Grand potential of free fermions on the stacked dice lattice at T = 1

The infinite stacked dice lattice has sites A, B and C in each cell (r₁,r₂,r₃). The bonds are A–A(0,0,1), A–B, A–B(−1,0,0), A–B(0,−1,0), B–B(0,0,1), B–C, B–C(−1,0,0), B–C(0,−1,0), C–C(0,0,1) and their translates, where a bare letter means cell 0. Spinless fermions hop with the one-particle matrix h, whose elements are −1 on every bond, with site energies 1 on A, C and −1 on B measured from the chemical potential. With Boltzmann's constant 1, bound W = 1/6 − T ln 2 − Ω, where Ω is the grand potential per site.

Bounds are rounded outwards (lower ones down, upper ones up), and the gaps between them come from the printed numbers.

Over h's eigenvalues ε, Ω = ⟨ε⟩/2 − T⟨ln 2cosh(ε/2T)⟩. So W is the mean of g(x) = ln cosh((1/2)√x) over the spectrum of x = h². As a sum of T ln(1 + x/ν²) over Matsubara frequencies ν, g has derivatives of alternating sign. The absolute entries of h map the site weights (2, 3, 2) to (15, 21, 15), at most 15/2 times as much, so x ≤ 225/4.

Summing the squares in a row of hᵏ gives the diagonal of h²ᵏ.
At A and C, h²: 6×1² = 6; h⁴: 6² + 11×2² + 11×1² = 91; h⁶: 3×17² + 2×15² + 10² + 6×6² + 3×4² + 26×3² + 9×2² + 11×1² = 1962; h⁸: 91² + 6×56² + 3×52² + 6×30² + 7×28² + 6×16² + 6×12² + 18×8² + 24×6² + 32×4² + 12×2² + 2×1² = 51075.
At B, h²: 9×1² = 9; h⁴: 9² + 20×2² + 2×1² = 163; h⁶: 2×24² + 6×17² + 13² + 12×6² + 6×4² + 14×3² + 18×2² + 2×1² = 3783; h⁸: 163² + 6×60² + 12×56² + 2×46² + 2×40² + 12×16² + 12×12² + 42×8² + 20×4² + 2×1² = 101043.

For k = 0, 1, …, the moments mₖ = ⟨xᵏ⟩ begin 1, 7, 115, 2569, 67731, 1968197, 60825757, 1960301287. The means of (225/4 − x)xᵏ begin 197/4, 1115/4, 15599/4, 307101/4, 7366687/4, 199541297/4.

A Gauss, Radau or Lobatto rule replaces the spectrum by a few weighted nodes with the same moments up to order K, fixing none, one or both ends of x's range as nodes. The others are the roots of a polynomial that is orthogonal under the weight which vanishes at those ends. The rule integrates a Hermite interpolant of g, whose remainder has one sign, so rules with a node at 0 give lower bounds and the others upper bounds.
K = 1: Lobatto gives (197/225) g(0) + (28/225) g(225/4), so W ≥ 0.380.
   Gauss gives g(7), so W ≤ 0.699.
K = 2: Radau gives (66/115) g(0) + (49/115) g(115/7), so W ≥ 0.575.
   Radau gives 0.9735 g(1115/197) + 0.02649 g(225/4) ≈ 0.5695 + 0.0810, so W ≤ 0.651.
K = 3: Lobatto gives 0.5213 g(0) + 0.471482 g(13.9901) + 0.0071806 g(225/4) ≈ 0 + 0.56601 + 0.02195, so W ≥ 0.587.
   Gauss, from the roots of 11x² − 294x + 793, gives 0.8083 g(3.044) + 0.191675 g(23.6833) ≈ 0.27500 + 0.33501, so W ≤ 0.611.
K = 4: Radau, from the roots of 2379x² − 89341x + 594652, gives 0.4084 g(0) + 0.4986014 g(8.646993) + 0.093008 g(28.907) ≈ 0 + 0.41316 + 0.18599, so W ≥ 0.5991.
   Radau, from the roots of 914889x² − 21553006x + 49544407, gives 0.7641 g(2.582) + 0.23365 g(20.976) + 0.002243 g(225/4) ≈ 0.2239 + 0.3755 + 0.0069, so W ≤ 0.6063.
K = 5: Lobatto, from the roots of x² − 34.5487x + 207.914, gives 0.3855 g(0) + 0.498185 g(7.76177) + 0.11563 g(26.787) + 0.0006384 g(225/4) ≈ 0 + 0.37847 + 0.21973 + 0.00195, so W ≥ 0.6001.
   Gauss, from the roots of 24285x³ − 1132341x² + 11959384x − 15884638, gives 0.62516 g(1.5474) + 0.318196 g(13.3017) + 0.056645 g(31.778) ≈ 0.11385 + 0.36789 + 0.12060, so W ≤ 0.6024.

Gaps are relative to the last row's midpoint, W ≈ 0.601, and some odd K are skipped.
K | W ≥ | W ≤ | gap/W
6 | 0.60119 | 0.60196 | 0.13%
7 | 0.60130 | 0.60157 | 0.045%
8 | 0.601437 | 0.601524 | 0.014%
10 | 0.601467 | 0.601478 | 0.0018%
12 | 0.6014707 | 0.6014722 | 0.00025%
13 | 0.60147094 | 0.60147144 | 8.3×10⁻⁵%
These rules and 14 exact moments took 0.4 s. The high-temperature series begins 7/8 − 115/192 + 2569/2880 − 383809/215040 ≈ −0.6168, with growing terms from the second on. Over a range of T, K = 8 gives:
T | W ≥ | W ≤
4 | 0.210167 | 0.210168
2 | 0.381590 | 0.381591
1 | 0.601437 | 0.601524
1/2 | 0.7950 | 0.7989
1/4 | 0.916 | 0.938

Now reverse the hopping's sign on the A–B(0,−1,0) bonds.
At A and C, h²: 6×1² = 6; h⁴: 6² + 9×2² + 11×1² = 83; h⁶: 4×15² + 13² + 10² + 2×6² + 26×3² + 5×2² + 11×1² = 1506.
At B, h²: 9×1² = 9; h⁴: 9² + 16×2² + 2×1² = 147; h⁶: 2×24² + 4×15² + 3×13² + 4×6² + 14×3² + 10×2² + 2×1² = 2871.
The moments become 1, 7, 313/3, 1961, 41299, 2788111/3, …, first differing at m₂. With the same K for both models, it takes K = 4 to prove that this lowers Ω, by W ≥ 0.6090 against the old bound, W ≤ 0.6063.